Error bounds on the dipole moment μ_z of pyruvic acid

Pyruvic acid, C₃H₄O₃, has the SMILES CC(=O)C(=O)O, whose order numbers its heavy atoms. The conformer taken has these (x, y, z) in Å and their images under x → −x: C1 (0, 0.50, 1.42), C2 (0, −0.57, 0.35), O3 (0, −1.76, 0.57), C4 (0, −0.03, −1.10), O5 (0, 1.15, −1.36), O6 (0, −1.02, −2.01), H on C1 (0.88, 1.14, 1.31), H on C1 (0, 0.03, 2.40), H on O6 (0, −0.58, −2.88). Ĥ is the Coulomb Hamiltonian of 34 electrons (12 more are frozen) in 18 orbitals: 7a′² 8a′² 9a′² 10a′² 11a′² 12a′² 13a′² 14a′² 1a″² 15a′² 16a′² 2a″² 17a′² 18a′² 3a″² 4a″² 19a′² of Hartree–Fock (RHF) in cc-pVDZ, and the lowest of the 11 virtual combinations closest to the STO-3G space. Its rounded integrals define a finite-basis problem, not the continuum one. Energies are in mEh, with totals counted from E(RHF) = −340.558 Eh. The Fock levels are 7a′ −1487 (40% on O6), 8a′ −1419 (63% on O3), 9a′ −1387 (42% on O5), 10a′ −1037 (39% on C1), 11a′ −926 (28% on C4), 12a′ −781 (32% on O6), 13a′ −725 (49% on O5), 14a′ −708 (46% on O3), 1a″ −657 (34% on O6), 15a′ −639 (39% on O3), 16a′ −622 (38% on O6), 2a″ −602 (35% on C1), 17a′ −566 (41% on C1), 18a′ −518 (56% on O5), 3a″ −516 (48% on O3), 4a″ −499 (53% on O5), 19a′ −430 (44% on O3) and 5a″ 148 (30% on C2). Percentages are uncertified weights of orbitals on atoms and, below, of vectors in excitations i → a of the RHF determinant (only the largest are listed).

ψ is the lowest of 106 ¹A′ states (in Cs), and A is the dipole moment μ_z, Σqz over all charges q, about the centre of nuclear charge (in D). Operators are projected on these states. Enclose ⟨A⟩ in ψ from the means E, a and standard deviations σ, Δ of Ĥ, A in trial states φ: the normalized Møller–Plesset wavefunctions through a given order. A sharp floor under the second level may be used. Bounds are rounded outwards. Widths are taken from the printed bounds; other table entries, intermediate steps and diagnostics use unrounded values.

As an exception, ratios quoted in the text come from the printed numbers. Bounds on sin θ and the margin after ± are rounded up, and the worst-case cos θ down.

The one-electron matrix of A has the rounded eigenvalues −11.74, −8.22, −8.09, −6.1, −5.82, −4.23, −4.19, −2.69, −0.34, 0.19, 3.07, 4.55, 4.63, 6.09, 6.52, 7.78, 7.79, 10.26, and the frozen electrons add 0.11. Filling the unrounded ones from either end with 17 pairs gives A₋ = −21.5 ≤ A ≤ A₊ = 22.6. Shell by shell, RHF gives 0.114 (frozen electrons) + 2×5.955 (7a′) − 2×3.662 (8a′) + 2×5.765 (9a′) − 2×5.961 (10a′) + 2×1.017 (11a′) + 2×2.102 (12a′) + 2×5.150 (13a′) − 2×1.668 (14a′) + 2×3.414 (1a″) − 2×4.528 (15a′) + 2×2.834 (16a′) − 2×4.275 (2a″) − 2×7.694 (17a′) + 2×2.058 (18a′) − 2×4.663 (3a″) + 2×5.447 (4a″) − 2×1.498 (19a′) ≈ −0.30. The determinant's Δ² = 2×1.25² (2a″ → 5a″) + 2×0.558² (1a″ → 5a″) + 2×0.537² (3a″ → 5a″) + 2×0.249² (4a″ → 5a″) ≈ 2.1², and its σ² = 145² is 26% 3a″² → 5a″², 18% 4a″² → 5a″² and 12% 1a″² → 5a″². The second ¹A′ level (86% 4a″ → 5a″), rounded down, is β = 409. A verified Cholesky factorization of Ĥ − β plus a rank-one term proves that only ψ lies below it (this step needs the whole matrix, and is not timed below).

Write ψ = φ cos θ + χ sin θ, with χ ⊥ φ. Any admixture of levels above β adds to the spread of φ's energy, so (Temple, Eckart) tan θ ≤ σ/(β − E), which for order 1 is 34.54/(409 + 16.4): at worst, sin θ = 0.0810 and cos θ = 0.9967. If B ⪰ 0 has mean b in φ, Cauchy–Schwarz gives ⟨B⟩ ≥ ⟨ψ|B|φ⟩²/b ≥ (b cos θ − Δ sin θ)²/b for a positive bracket (Weinhold). Here a = −0.29 and Δ = 2.191. For B = A + 21.5 the bracket is 21.21×0.9967 − 2.191×0.0810 = 20.96, so ⟨A⟩ ≥ −21.5 + 20.96²/21.21 ≈ −0.79. For B = 22.6 − A the bracket is 22.89×0.9967 − 2.191×0.0810 = 22.64, so ⟨A⟩ ≤ 22.6 − 22.64²/22.89 < 0.22. Without Δ, the bound a ± (A₊ − A₋) sin θ = −0.29 ± 3.57 is 7.1 times as wide.

The same steps for each trial state, with the milliseconds taken to find it, give:
φ | dimension | ms | E | σ | a | Δ | sin θ ≤ | lower | upper
RHF | 1 | <0.1 | 0.0 | 145 | −0.30 | 2.10 | 0.334 | −4.0 | 3.6
order 1 | 106 | <0.1 | −16.4 | 34.5 | −0.29 | 2.19 | 0.0810 | −0.79 | 0.22
order 2 | 106 | 0.1 | −17.6 | 11.0 | −0.27 | 2.25 | 0.0259 | −0.40 | −0.13
order 3 | 106 | 0.1 | −17.7 | 4.05 | −0.254 | 2.28 | 0.00948 | −0.300 | −0.209
order 4 | 106 | 0.2 | −17.7 | 1.61 | −0.248 | 2.28 | 0.00378 | −0.266 | −0.230
order 6 | 106 | 0.2 | −17.7 | 0.333 | −0.2435 | 2.28 | 0.000781 | −0.2471 | −0.2398
order 8 | 106 | 0.3 | −17.7 | 0.0915 | −0.2429 | 2.28 | 0.000215 | −0.2439 | −0.2419

The RHF value, −0.30101, is first excluded by order 3, and order 8 proves that correlation in this space raises ⟨A⟩ by 0.0571 to 0.0592 D. ⟨A⟩ is negative, as order 2 is the first to prove. The width at order 8 is 3.4% of 0.0582, the distance from RHF's −0.3010 to the uncertified true −0.2428.

Diagonalization (uncertified) gives E₀ = −17.73 and ⟨A⟩ = −0.24284, and locates the slack. For some of the trial states, the table compares the bound on sin θ that an exact E₀ would allow with the true value, and then shows what the error χ is made of and how much it changes ⟨A⟩:
φ | E − E₀ | Eckart's √((E − E₀)/(β − E₀)) | true sin θ | χ | cosine of χ and (A − a)φ | linear term, sin 2θ ⟨χ, Aφ⟩ | ⟨A⟩ − a
order 1 | 1.4 | 0.057 | 0.044 | 58% doubles | 0.22 | 0.042 | 0.048
order 2 | 0.18 | 0.021 | 0.017 | 55% singles | 0.32 | 0.025 | 0.026
order 3 | 0.026 | 0.0078 | 0.0069 | 53% singles | 0.37 | 0.012 | 0.012
order 4 | 0.0043 | 0.0032 | 0.0028 | 56% doubles | 0.37 | 0.0047 | 0.0047
order 6 | 0.00019 | 0.00067 | 0.00060 | 84% doubles | 0.23 | 0.00062 | 0.00062

At order 2, the bound on sin θ is 1.5 times the truth: it allows for an error only 427 above E₀, while the root-mean-square excitation is 634.

With order 8's sin θ ≤ 0.000215, other observables are bounded too:
observable | range | RHF | a | Δ | lower | upper
electron repulsion, Σ1/r_ij over pairs of the 34 active electrons (in Eh) | [160.77, 168.74] | 162.2861 | 162.26488 | 0.431 | 162.26469 | 162.26507
spatial extent, Σr² over the 34 active electrons, about the centre of nuclear charge (in a₀²) | [405.6, 450.8] | 437.9236 | 437.6398 | 5.41 | 437.6375 | 437.6422

Varying C4–O5 (moving its two sides rigidly), with new orbitals, order 8 gives:
C4–O5 | β − E | σ | sin θ ≤ | range | a | Δ | lower | upper
1.10 Å | 467 | 0.0754 | 0.000162 | [−23.7, 20.4] | −0.2786 | 2.02 | −0.2793 | −0.2779
1.21 Å | 427 | 0.0915 | 0.000215 | [−21.5, 22.6] | −0.2429 | 2.28 | −0.2439 | −0.2419
1.40 Å | 334 | 0.124 | 0.000370 | [−18.5, 25.6] | −0.2338 | 2.55 | −0.2357 | −0.2318
1.60 Å | 260 | 0.139 | 0.000536 | [−17.1, 26.9] | −0.1151 | 2.68 | −0.1180 | −0.1122
1.90 Å | 301 | 0.0880 | 0.000293 | [−17.3, 26.7] | −0.0723 | 2.77 | −0.0740 | −0.0706

So ⟨A⟩ rises at each step from 1.10 Å to 1.90 Å.